Spectral gap of a quantum graph with twelve vertices and 20 wires

The wires are AB, AI, CD, CJ, DL, FH, FI, GH, KL of length 1; AE, BK, CF, DE, EI, HJ, HK, JL of length 2; AG, BC, EG of length 4. The Hamiltonian is −d²/dx², with ψ continuous and outgoing slopes that add up to zero at each vertex, so λ₁ = 0. Bound the gap λ₂. Does deleting a wire raise it or lower it?

Bounds are rounded outwards (lower ones down, upper ones up). Percentages and ratios come from the printed bounds.

No single cut disconnects the graph, so rearrangement compares it with a ring of the same length 37: λ₂ ≥ 4π²/1369 ≥ 0.0288.

From above, take ψ linear on each wire, with A = −7, B = 1, C = 10, D = 8, E = −9, F = 0, G = −10, H = 0, I = −6, J = 11, K = 8, L = 11.

wire | ℓ | ∫ψ′² | ∫ψ | ∫ψ²
AB | 1 | 64 | −3 | 43/3
AE | 2 | 2 | −16 | 386/3
AG | 4 | 9/4 | −34 | 292
AI | 1 | 1 | −13/2 | 127/3
BC | 4 | 81/4 | 22 | 148
BK | 2 | 49/2 | 9 | 146/3
CD | 1 | 4 | 9 | 244/3
CF | 2 | 50 | 10 | 200/3
CJ | 1 | 1 | 21/2 | 331/3
DE | 2 | 289/2 | −1 | 146/3
DL | 1 | 9 | 19/2 | 91
EG | 4 | 1/4 | −38 | 1084/3
EI | 2 | 9/2 | −15 | 114
FH | 1 | 0 | 0 | 0
FI | 1 | 36 | −3 | 12
GH | 1 | 100 | −5 | 100/3
HJ | 2 | 121/2 | 11 | 242/3
HK | 2 | 32 | 8 | 128/3
JL | 2 | 0 | 22 | 242
KL | 1 | 9 | 19/2 | 91
all | 37 | 2259/4 | −1 | 2049

With its mean removed, λ₂ ≤ (2259/4)/(2049 − (−1)²/37) = 83583/303248 ≤ 0.2757.

On all such functions, ∫ψ′² − 0.27∫ψ² has the diagonal (2.03, 1.12, 2.03, 2.14, 0.85, 2.14, 0.69, 2.46, 2.14, 1.55, 1.55, 2.14) and the off-diagonals −1.045 for ℓ = 1, −0.59 for ℓ = 2 and −0.43 for ℓ = 4. Of its pivots 2.03, 0.582, 1.71, 1.50, 0.139, 1.39, −4.90, 2.59, 2.96, 0.804, 1.27, 0.089, one is negative, so these functions' gap exceeds 0.27. The rest of a general ψ vanishes at the vertices, adds its energy without a cross term, and costs at least π²/16. By Cauchy–Schwarz, 1/λ₂ ≤ 1/0.27 + 16/π², so λ₂ ≥ 0.1877. Dividing the wires into equal elements, the same two arguments give:

length | nodes | lower | upper | width/upper | time
1 | 29 | 0.2242 | 0.2295 | 2.3% | 2 ms
1/2 | 66 | 0.2249 | 0.2263 | 0.62% | 3 ms
1/4 | 140 | 0.22511 | 0.22544 | 0.15% | 10 ms
1/8 | 288 | 0.225157 | 0.225238 | 0.036% | 70 ms

On a wire of length ℓ, a solution of energy k² is fixed by its end values, which allows an exact count. The number of levels below k² is Σ⌊kℓ/π⌋ plus the number of negative Gaussian pivots of the vertex matrix with diagonal Σ cot kℓ and off-diagonals −1/sin kℓ.

Here every kℓ is below π, so only the pivots count.

k | pivots, A to L | count
0.47452 | 4.27, 1.20, 3.34, 3.18, 0.235, 2.38, −25.3, 5.19, 5.32, 1.77, 2.71, 0.00015 | 1
0.47453 | 4.27, 1.20, 3.34, 3.18, 0.235, 2.38, −25.4, 5.19, 5.32, 1.77, 2.71, −0.00046 | 2

The count alone gives 0.2251692 ≤ λ₂ ≤ 0.2251788, and its lower bound is 7.8 times the first one.

Deleting a wire removes both a connection and some length. The same count is repeated for each wire.

deleted | trial ψ at its vertices | new λ₂ ≥ | new λ₂ ≤ | change of midpoint
DE | 8, −9 | 0.16237 | 0.16238 | −28%
HJ | 0, 11 | 0.19834 | 0.19835 | −12%
CF | 10, 0 | 0.20219 | 0.20220 | −10%
GH | −10, 0 | 0.11808 | 0.11809 | −48%
BC | 1, 10 | 0.23665 | 0.23666 | +5.1%
AB | −7, 1 | 0.13449 | 0.13450 | −40%
HK | 0, 8 | 0.20556 | 0.20557 | −8.7%
BK | 1, 8 | 0.21470 | 0.21471 | −4.6%
FI | 0, −6 | 0.18349 | 0.18350 | −19%
AG | −7, −10 | 0.25174 | 0.25175 | +12%
DL | 8, 11 | 0.21971 | 0.21972 | −2.4%
EI | −9, −6 | 0.22606 | 0.22607 | +0.40%
KL | 8, 11 | 0.21479 | 0.21481 | −4.6%
AE | −7, −9 | 0.22823 | 0.22824 | +1.4%
CD | 10, 8 | 0.21756 | 0.21757 | −3.4%
AI | −7, −6 | 0.22491 | 0.22492 | −0.12%
CJ | 10, 11 | 0.23241 | 0.23242 | +3.2%
EG | −9, −10 | 0.26824 | 0.26825 | +19%
FH | 0, 0 | 0.22351 | 0.22352 | −0.74%
JL | 11, 11 | 0.24006 | 0.24007 | +6.6%

Among these, the largest rise is 19%, for EG, and the largest fall is 48%, for GH.